Density-matrix conditions for a C₁₀H₁₀ cation with one pentagon in the extended Hubbard model

The neutral parent is C₁₀H₁₀, with the SMILES [CH2]C(=C)C=C1C=CC=C1[CH2]. Its 10 carbons, numbered in that order, have one π orbital each, and the 10 bonds are 1–2–3, 4–5–…–10, 2–4 and 5–9. The Hamiltonian is H = −t Σ hᵢⱼ + U Σ nᵢ↑nᵢ↓ + V Σ (nᵢ − 1)(nⱼ − 1), where hᵢⱼ = Σσ (c†ᵢσ cⱼσ + h.c.) hops along a bond. Here t = 1, U = 4 and V = 1 on the bonds, so energies are in units of t.

We bound E₀, the lowest energy of this finite lattice model with nine π electrons and any spin, by minimizing ⟨H⟩ under conditions that every two-electron density matrix obeys. The dual solutions are verified in interval arithmetic.

Bounds are rounded outwards (lower ones down, upper ones up). Gaps, gains and their percentages come from the printed numbers.

The Hückel levels are −2.269, −1.732, −1, −0.865, 0 (twice), 0.466, 1.549, 1.732 and 2.118, so nine free electrons leave an open shell, with one in the two orbitals at 0. The best determinant found gives E₀ ≤ −6.471 and a Lanczos vector of spin 1/2 over 52,920 determinants gives E₀ ≤ −7.551, a correlation energy of 1.080.

Averaged over spin rotations and the symmetry (1↔3), the one- and two-electron density matrices have 1883 distinct entries, which fix ⟨H⟩ and are tied by ⟨Σnᵢ⟩ = 9 and ⟨c†c(Σnᵢ − 9)⟩ = 0. Condition D asks for ⟨A†A⟩ ≥ 0 for every combination A of products cc, which gives blocks of 55 singlet and 45 triplet pairs. Alone, it lets all 36 electron pairs take the ground state of two electrons with the one-body terms divided by 8, after the products of charges are expanded. That energy is at least −1.0906 for a singlet and −1.0901 for a triplet, so E₀ ≥ 10 + 36×(−1.0906) = −29.2616. This puts 5.14 electrons in one orbital.

Q does the same for c†c†, and G for c†c less a constant, with 100 charge and 100 spin operators. T1 and T2 ask for ⟨A†A + AA†⟩ ≥ 0 with A made of ccc or of c†cc, in which three-electron terms cancel. Here their terms lie on at most two atoms or on one of the 13 connected triples. Symmetry splits the blocks further.

conditions | largest block | seconds | E₀ ≥ | gap/correlation energy
DQ | 46 | 3.2 | −11.025 | 322%
DG | 82 | 8.2 | −8.158 | 56%
DQG | 82 | 9.3 | −8.103 | 51%
DQG + T1 | 96 | 11 | −7.917 | 34%
DQG + T2 terms within a bond | 82 | 9.5 | −8.103 | 51%
DQG + T2 terms on any two atoms | 228 | 15 | −7.984 | 40%
DQG + T1 + T2 | 297 | 28 | −7.814 | 24%

The optima found violate the missing conditions by these lowest eigenvalues, for A with a unit vector of coefficients over distinct products of spin orbitals.

optimum | Q (singlet, triplet) | G (charge, spin) | T1 (spin ½, 3/2) | T2 (spin ½, 3/2)
D | −3.4, −3.4 | −15, −18 | −3.4, −1.5 | −12, −12
DQ | imposed | −1.2, −0.21 | −0.33, −0.26 | −1.0, −0.26
DG | −0.050, −0.0076 | imposed | −0.050, −0.030 | −0.060, −0.027
DQG | imposed | imposed | −0.046, −0.026 | −0.040, −0.024
DQG + T1 | imposed | imposed | imposed | −0.024, −0.016

A most violated T2 operator at the DQG optimum has 3%, 72% and 25% of its weight on one, two and three atoms. Of the 0.289 that T1 and T2 gain together, T1 alone brings 64% and T2 within bonds 0%. Taking one block out of DQG lowers its unrounded bound by 2.843 for G's charge block, 0.291 for D's singlets, 0.264 for G's spin block, 0.054 for Q's singlets and 0.013 for D's triplets, and by under 0.001 for Q's triplets. Some of the uncertified optimal moments compare with the symmetry-averaged trial state's as follows.

moment | DQ | DQG | all five | trial state
⟨n₁⟩ | 0.834 | 0.893 | 0.908 | 0.947
⟨n₂⟩ | 0.998 | 0.932 | 0.956 | 0.978
⟨n₄⟩ | 0.883 | 0.857 | 0.834 | 0.797
⟨n₅⟩ | 0.943 | 0.928 | 0.933 | 0.943
⟨n₆⟩ | 0.891 | 0.878 | 0.857 | 0.817
⟨n₁↑n₁↓⟩ | 0.015 | 0.033 | 0.043 | 0.053
⟨n₂↑n₂↓⟩ | 0.111 | 0.123 | 0.144 | 0.152
⟨n₄↑n₄↓⟩ | 0.039 | 0.061 | 0.075 | 0.075
⟨n₅↑n₅↓⟩ | 0.073 | 0.112 | 0.137 | 0.153
⟨n₆↑n₆↓⟩ | 0.041 | 0.064 | 0.078 | 0.079
⟨h₁₂⟩ | 0.800 | 1.055 | 1.045 | 1.049
⟨h₂₄⟩ | 0.721 | 0.824 | 0.887 | 0.827
⟨h₄₅⟩ | 0.699 | 1.152 | 1.186 | 1.245
⟨h₅₆⟩ | 0.683 | 0.907 | 0.945 | 0.962
⟨h₅₉⟩ | 0.637 | 0.695 | 0.707 | 0.663
⟨S₁·S₂⟩ | −0.221 | −0.295 | −0.271 | −0.279
⟨S₂·S₄⟩ | −0.193 | −0.166 | −0.159 | −0.123
⟨S₄·S₅⟩ | −0.177 | −0.307 | −0.277 | −0.269
⟨S₅·S₆⟩ | −0.173 | −0.193 | −0.175 | −0.146
natural occupation 4 | 1.371 | 1.664 | 1.683 | 1.747
natural occupation 5 | 0.734 | 0.835 | 0.887 | 1.000
natural occupation 6 | 0.629 | 0.456 | 0.388 | 0.247

As the electron number N varies, the first three rungs give these lower bounds.

N | best determinant | trial spin | E₀ ≤ | DQ | DG | DQG | last gap/correlation energy
8 | −7.070 | 0 | −8.208 | −10.981 | −8.699 | −8.647 | 39%
9 | −6.471 | 1/2 | −7.551 | −11.025 | −8.158 | −8.103 | 51%
10 | −5.370 | 1 | −6.306 | −10.234 | −6.788 | −6.726 | 45%
11 | −2.750 | 1/2 | −3.619 | −7.038 | −4.498 | −4.193 | 66%
12 | 0.626 | 0 | −0.316 | −3.025 | −1.501 | −0.851 | 57%